Lowest level of a quantum-well structure with 350 meV barriers

In this cross-section the outer rectangles reach to infinity. The inner columns are 3, 5 and 5 nm wide, and the inner rows, from the top, 6, 4 and 5 nm high.

  1    2    3   [4]   5
  6   [7]  [8]  [9] [10]
 11  [12]  13  [14]  15
 16  [17] [18] [19]  20
 21   22  [23]  24   25

Brackets mark the well material, with V = 0 and effective mass m = 0.067. Elsewhere V = 350 meV and m = 0.1. Bound the lowest level E of −∇·c∇ + V in the plane, where c = (38.1/m) meV·nm², and its binding energy below the continuum of the quantum wells. Where is the coarse lower bound's slack?

Bounds, including those on the binding energy, are rounded outwards (lower ones down, upper ones up). Gaps and binding energies come from the printed bounds.

In meV and nm, c = 568.7 in the well and 381.0 outside. Motion along any one column or row costs at least that line's one-dimensional lowest level ε.

line | well widths | ε ≥
column 1, 6, 11, 16, 21 | no well | 350
column 2, 7, 12, 17, 22 | 15 nm | 17.1
column 3, 8, 13, 18, 23 | 6 nm and unbounded | 0
column 4, 9, 14, 19, 24 | unbounded | 0
column 5, 10, 15, 20, 25 | 6 nm | 67.4
row 1, 2, 3, 4, 5 | 5 nm | 84.8
row 6, 7, 8, 9, 10 | unbounded | 0
row 11, 12, 13, 14, 15 | 3 nm and 5 nm | 84.8
row 16, 17, 18, 19, 20 | 13 nm | 21.6
row 21, 22, 23, 24, 25 | 5 nm | 84.8

The outermost lines put the continuum's edge between 67.402 and 67.403. With ε as the potential along the other axis, and the smaller c throughout, the adiabatic bound is E ≥ 15.0 by columns and 32.7 by rows. Hard walls around a 6 nm strip give E ≤ 568.7×π²/36 ≤ 156.0, too high to show binding.

Hersch's method gives each shared border its own number p, and adds p∫ψ² over that border to the energy on one side and −p∫ψ² on the other, which changes nothing in total. Each rectangle then separates into intervals with these Robin coefficients at their ends (c∂ψ/∂n + pψ = 0), and E is at least the lowest rectangle's level. The table gives each interval's two coefficients and its ground state, with rounded constants and coordinates measured within the rectangle, and adds up the exact levels, each rounded down.

rectangle | x ends: ground state | y ends: ground state | level ≥
1 | (open, −270): exp(0.709x) | (−200, open): exp(−0.525y) | 350 − 191.4 − 105.0 = 53.6
2 | (270, 50): sin(0.437x + 0.55) | (−370, open): exp(−0.971y) | 350 + 72.6 − 359.4 = 63.2
3 | (−50, −240): cosh(0.633x − 0.21) | (−230, open): exp(−0.604y) | 350 − 152.9 − 138.9 = 58.2
4 | (240, 210): cos(0.342x − 0.89) | (−90, open): exp(−0.158y) | 66.6 − 14.3 = 52.3
5 | (−210, open): exp(−0.551x) | (−260, open): exp(−0.682y) | 350 − 115.8 − 177.5 = 56.7
6 | (open, −350): exp(0.919x) | (40, 200): sin(0.253(6−y) + 0.45) | 350 − 321.6 + 24.3 = 52.7
7 | (350, −130): sinh(0.0921x + 0.15) | (160, 370): sin(0.310(6−y) + 0.45) | −4.9 + 54.7 = 49.8
8 | (130, −70): sinh(0.0774x + 0.35) | (240, 230): cos(0.309y − 0.94) | −3.5 + 54.4 = 50.9
9 | (70, 70): cos(0.211x − 0.53) | (80, 90): cos(0.208y − 0.60) | 25.3 + 24.5 = 49.8
10 | (−70, open): exp(−0.123x) | (270, 260): cos(0.322y − 0.97) | −8.7 + 58.9 = 50.2
11 | (open, −330): exp(0.866x) | (0, −40): cosh(0.174y) | 350 − 285.9 − 11.6 = 52.5
12 | (330, 150): cos(0.468x − 0.89) | (−70, −160): cosh(0.357y − 0.36) | 124.6 − 72.5 = 52.1
13 | (−150, −210): cosh(0.571x − 0.85) | (−200, −240): cosh(0.676y − 1.0) | 350 − 124.4 − 174.3 = 51.3
14 | (210, 200): cos(0.331x − 0.84) | (70, −80): cosh(0.149y + 1.2) | 62.3 − 12.7 = 49.6
15 | (−200, open): exp(−0.525x) | (−30, −270): cosh(0.715y − 0.11) | 350 − 105.0 − 194.6 = 50.4
16 | (open, −350): exp(0.919x) | (220, 0): cos(0.236(5−y)) | 350 − 321.6 + 21.2 = 49.6
17 | (350, −100): sin(0.163x + 0.26) | (150, 70): cos(0.252y − 0.81) | 15.0 + 36.1 = 51.1
18 | (100, −50): sin(0.0430x + 0.24) | (110, 200): cos(0.292y − 0.58) | 1.0 + 48.6 = 49.6
19 | (50, 350): sin(0.287(5−x) + 0.44) | (250, −70): sin(0.0774y + 0.17) | 46.6 + 3.4 = 50.0
20 | (−350, open): exp(−0.919x) | (320, 30): sin(0.298y + 0.34) | 350 − 321.6 + 33.7 = 62.1
21 | (open, −250): exp(0.656x) | (open, −220): exp(0.577y) | 350 − 164.1 − 127.1 = 58.8
22 | (250, −300): cosh(0.789x + 1.2) | (open, −150): exp(0.394y) | 350 − 237.0 − 59.1 = 53.9
23 | (300, 220): cos(0.359x − 0.97) | (open, −110): exp(0.193y) | 73.3 − 21.3 = 52.0
24 | (−220, 90): cosh(0.579(5−x) + 0.43) | (open, −250): exp(0.656y) | 350 − 127.7 − 164.1 = 58.2
25 | (−90, open): exp(−0.236x) | (open, −320): exp(0.840y) | 350 − 21.3 − 268.8 = 59.9

Hence E ≥ 49.6, set by rectangles 14, 16 and 18. Subdividing tightens this. Each row below uses the optimal p on its grid for the lower bound, and Rayleigh–Ritz with piecewise biquadratic functions for the upper one. Those end in exponential tails.

parts per inner side | per open side | numbers p | lower | upper | gap/binding | time
1 | 1 | 40 | 50.65 | 59.94 | 69% | 10 ms
2 | 2 | 180 | 52.81 | 54.18 | 10% | 30 ms
4 | 4 | 760 | 53.52 | 53.87 | 2.6% | 90 ms
8 | 8 | 3120 | 53.754 | 53.845 | 0.67% | 0.5 s
16 | 17 | 13284 | 53.818 | 53.842 | 0.18% | 3.3 s

It binds by 13.560 to 13.585 meV (the table divides by the first), where the adiabatic bound allows 34.8 and the certificate 17.9.

With undivided rectangles, the best p makes all 25 levels equal, and their Lagrange multipliers act as probabilities. On the best trial state the 25 inequalities have a total slack of 53.842 − 50.65 ≈ 3.2. The shares, uncertified, are:

rectangle | multiplier | trial probability | slack
9 | 30.9% | 35.0% | 5.4%
10 | 21.0% | 19.1% | 7.6%
8 | 13.3% | 14.1% | 4.4%
14 | 10.0% | 9.4% | 6.0%
4 | 10.5% | 8.7% | 8.2%
19 | 3.5% | 3.2% | 3.7%
18 | 2.8% | 2.3% | 3.7%
7 | 1.4% | 1.5% | 0.7%
13 | 1.2% | 1.4% | 7.4%
15 | 1.1% | 1.2% | 16.3%
5 | 1.1% | 1.2% | 19.4%
3 | 0.9% | 1.0% | 12.3%
23 | 1.1% | 0.7% | 0.5%
12 | 0.4% | 0.4% | 0.8%
24 | 0.1% | 0.1% | 1.8%
20 | 0.1% | 0.1% | 0.5%
the other nine together | 0.6% | 0.6% | 1.3%